Rydberg blockade on a cuboctahedron, at detuning Δ = 2

Among 12 atoms, the blockaded pairs are the path 1–2–…–12, 1–3, 1–6, 1–7, 2–8, 2–9, 3–5, 4–9, 4–10, 5–11, 6–11, 7–12, 8–12, 10–12. No such pair may be doubly excited. In units of half the Rabi frequency, H = −Σ σˣᵢ − Δk on the allowed configurations, where k counts excited atoms and Δ = 2. Bound the lowest energy E₀.

Bounds, including those on Hψ/ψ, ⟨k⟩ and the cliques' levels, are rounded outwards (lower ones down, upper ones up). Widths come from the printed bounds.

Keeping the blockade only inside the cliques {1,6,7}, {2,8,9}, {3,4,5}, {10,11,12} enlarges the space, which can only lower the energy. Each clique is then a superatom whose drive grows as √size, with lowest level −(2 + √(4 + 4×3))/2 = −3, so E₀ ≥ −4×3 = −12.

Off-diagonal elements are ≤ 0, so E₀ ≥ min Hψ/ψ for any ψ > 0 (Barta). The N(k) configurations with k excitations leave at most F(k) atoms free to be excited. Take ψ = 1ᵏ. Then Hψ/ψ (last column) is lowest for an excited set that leaves the most free:
k | N | such a set | its free atoms | F | −k − 2k − F ≥
0 | 1 | {} | {1…12} | 12 | −12
1 | 12 | {1} | {4,5,8…12} | 7 | −10
2 | 42 | {1,5} | {8,9,10,12} | 4 | −10
3 | 44 | {1,4,8} | {11} | 1 | −10
4 | 9 | {1,4,8,11} | {} | 0 | −12
So this ψ gives E₀ ≥ −12.00. From above, ψ = 1.4ᵏ weights the rows by N×1.96ᵏ ≈ 1, 23.5, 161, 331, 133. The unrounded weights give ⟨k⟩ ≥ 2.879, so E₀ ≤ −(2 + 2/1.4)⟨k⟩ ≤ −9.87.

Now let ψ be any function of k. Barta gives E₀ ≥ −10.39 if every ratio r(k) = ψ(k+1)/ψ(k) has F(k)r(k) ≤ 10.39 − 2k − k/r(k−1). Rounding each down:
  r(0) = 10.39/12 → 0.865
  r(1) = (10.39 − 2 − 1/0.865)/7 → 1.033
  r(2) = (10.39 − 4 − 2/1.033)/4 → 1.113
  r(3) = (10.39 − 6 − 3/1.113)/1 → 1.694
and finally 10.39 − 8 − 4/1.694 ≈ 0.029 ≥ 0. This is a tridiagonal eigenproblem with squared off-diagonals (k+1)F(k) = 12, 14, 12, 4. Rayleigh's upper bound replaces F(k) by its mean (k+1)N(k+1)/N(k), giving 12, 2²×42/12 ≈ 14.0, 3²×44/42 ≈ 9.43, 4²×9/44 ≈ 3.27.

Barta's and Rayleigh's bounds, each optimized separately, with parameters counted after symmetry and widths relative to the 2.1091 that driving provably gains below −8:
  ψ(k), from the two tridiagonal eigenvalues (4 parameters): [−10.3809, −10.0109], 18%
  × a factor per free atom (5 parameters): [−10.1753, −10.0860], 4.2%
  × second-neighbour pair factors (6 parameters): [−10.1753, −10.0908], 4.0%
  eigenvector (all 108 configurations): [−10.1092, −10.1091]

Elsewhere ψ(k) gives [−2.43, −2.41] at Δ = −4, [−5.91, −5.71] at Δ = 0 and [−80.21, −80.16] at Δ = 20. For large Δ the ends approach −4Δ − 4/Δ and −4Δ − 3.27/Δ.